Local-energy lower bounds in the singlet M = 0⁻ sector of charges −1, −1, +3 with masses 1, 1, 0.5 in a plane

Particles 1, 2 and 3 have charges −1, −1, +3 and masses 1, 1, 0.5, and move in a continuous plane, with 1/r potentials. The first two are identical, with spin ½. With ħ = 1,
H = p₁²/2 + p₂²/2 + p₃² − 3/r₁ − 3/r₂ + 1/r₁₂,
where r₁ and r₂ are measured from particle 3 and p₃ = −p₁ − p₂.
The singlet M = 0⁻ sector has angular momentum 0, odd parity under reflection and symmetry in the positions of 1 and 2. It has no s orbitals, so its continuum starts at E∞ = −2/3, the 2p energy of the pair (1, 3), whose reduced mass is 1/3. Bound the bottom E₁ of its spectrum from below without knowing any higher level, with gaps relative to the binding energy B = E∞ − E₁.

Bounds and the final range are rounded outwards (lower ends down, upper ends up). Gaps come from the printed numbers.

Barta's inequality. Every function of the sector is A times a function of r₁, r₂, r₁₂, with A = x₁y₂ − y₁x₂. Exchange symmetry forces a node on r₁ = r₂. Take φ = N exp(−S) with N = A(r₂² − r₁²), which needn't be normalizable. Writing ψ = φf gives ⟨H⟩ = ∫ |φ|² Σᵢ|∇ᵢf|²/(2mᵢ) + ⟨Hφ/φ⟩, so E₁ is at least the infimum of the local energy Hφ/φ = V + Σᵢ(ΔᵢS − |∇ᵢS|² + 2∇ᵢS·∇ᵢN/N)/(2mᵢ), as the kinetic energy annihilates N. The poles of the potential V cancel if S's slope in each distance is exactly that pair's reduced mass times its attraction, divided by ½ (in a plane) plus the order of N's zero where that pair meets, here (1/3) × 3/1.5 and −0.5 × 1/2.5. That gives S₀ = (2/3)r₁ + (2/3)r₂ − 0.2r₁₂ and, with θᵢ the angle at particle i,
Hφ/φ = −103/75 + (2/15) cos θ₁ + (2/15) cos θ₂ − (8/9) cos θ₃ + (4 + (8/3) cos θ₃)/(r₁ + r₂),
whose last term is positive and vanishes far out. The rest is least on a straight line, since a stationary triangle would need all three cosines' coefficients to share a strict sign. With particle 1, 2 or 3 in the middle it is −509/225, −509/225 or −49/225, so E₁ ≥ −509/225. Dropping the repulsion and p₃² gives −2.72, which is worse. From above, 142 Hylleraas terms give E₁ ≤ −0.818083, which sets the scale B ≈ 0.1514.

Cubic corrections. Take S = S₀ + P/(ℓ² + r₁² + r₂²) with ℓ = 10, where the cubic P leaves those slopes unchanged wherever two particles meet. Hφ/φ is concave in P, so the best P solves a convex problem. Its terms were dropped one at a time, always the one least missed on a sample of triangles. The table admits them in the reverse order, and gives the best bound so far:
term added | E₁ ≥ | gap/B
(r₁³ + r₂³) | −1.322 | 3.3
(r₁ + r₂)(r₁r₂ − r₁₂²) | −1.111 | 1.9
[r₁r₂(r₁ + r₂ − r₁₂) + r₁₂(r₁² + r₂²)/2] | −1.11 | 1.9
r₁₂³ | −1.018 | 1.3
r₁₂² | −0.973 | 1.0
(r₁² + r₂²) | −0.962 | 0.95
With all the terms, ℓ = 2 gives −1.104, ℓ = 5 gives −1.027, ℓ = 30 gives −1.068 and ℓ = 60 gives −1.191.

Certificates. Clearing denominators turns Hφ/φ − E into a polynomial of degree 12, and its Bernstein coefficients are checked to be nonnegative on boxes of size and shape that cover all triangles, however large. With P's coefficients rounded, which can cost a little,
P = −0.6(r₁³ + r₂³) proves E₁ ≥ −1.325;
P = 0.91r₁₂² − 0.44(r₁³ + r₂³) − 0.15r₁₂³ − 0.32(r₁ + r₂)(r₁r₂ − r₁₂²) + 0.26[r₁r₂(r₁ + r₂ − r₁₂) + r₁₂(r₁² + r₂²)/2] proves E₁ ≥ −0.977. On a few triangles, the local energy of S₀ compares as follows with that for the last P, whose three parts use the unrounded slopes:
r₁, r₂, r₁₂ | Hφ/φ for S₀ | S's three slopes | V | terms linear in S | quadratic term | Hφ/φ
3, 6, 3 | −1.52 | 0.582, 0.404, −0.0630 | −1.17 | 1.47 | −1.24 | −0.94
3, 6, 6 | −0.93 | 0.604, 0.435, 0.0100 | −1.333 | 1.375 | −0.968 | −0.926
3, 15, 12 | −1.89 | 0.634, 0.176, 0.141 | −1.12 | 1.22 | −0.83 | −0.73
6, 9, 12 | −0.72 | 0.536, 0.347, 0.138 | −0.75 | 0.42 | −0.63 | −0.96
9, 12, 15 | −1.00 | 0.455, 0.282, 0.196 | −0.517 | 0.230 | −0.566 | −0.853
18, 24, 30 | −1.09 | 0.420, 0.205, 0.261 | −0.26 | 0.07 | −0.50 | −0.69

What holds the cubic bound down at ℓ = 10. The dual optimum (uncertified) is a distribution over the triangles where Hφ/φ is least, here with r₁ ≤ r₂. Each row merges nearby triangles and shows the heaviest:
weight | r₁, r₂, r₁₂
38% | 6.6, 6.6, 11.0
24% | 2.82, 3.78, 0.96 (flat)
13% | ≈ 0, 7.77, 7.77 (flat)
13% | infinitely large, as ≈ 0 : 1.00 : 1.00 (flat)
7% | 8.9, 22.9, 31.2
5% | infinitely large, as 1.00 : 1.00 : ≈ 0 (flat)
< 1% | all others

Higher degrees. Take S = S₀ + P/(ℓ² + r₁² + r₂²)ⁿ, with P of degree 2n + 1 and ℓ from a coarse scan:
n | coefficients | ℓ | E₁ ≥ | gap/B | seconds
1 | 6 | 10 | −0.962 | 0.95 | 0.2
2 | 23 | 20 | −0.82339 | 0.035 | 3
3 | 55 | 10 | −0.81911 | 0.0068 | 9
4 | 106 | 10 | −0.818201 | 7.8e-4 | 60
So −0.818201 ≤ E₁ ≤ −0.818083. The binding energy lies between 0.151416 and 0.151535.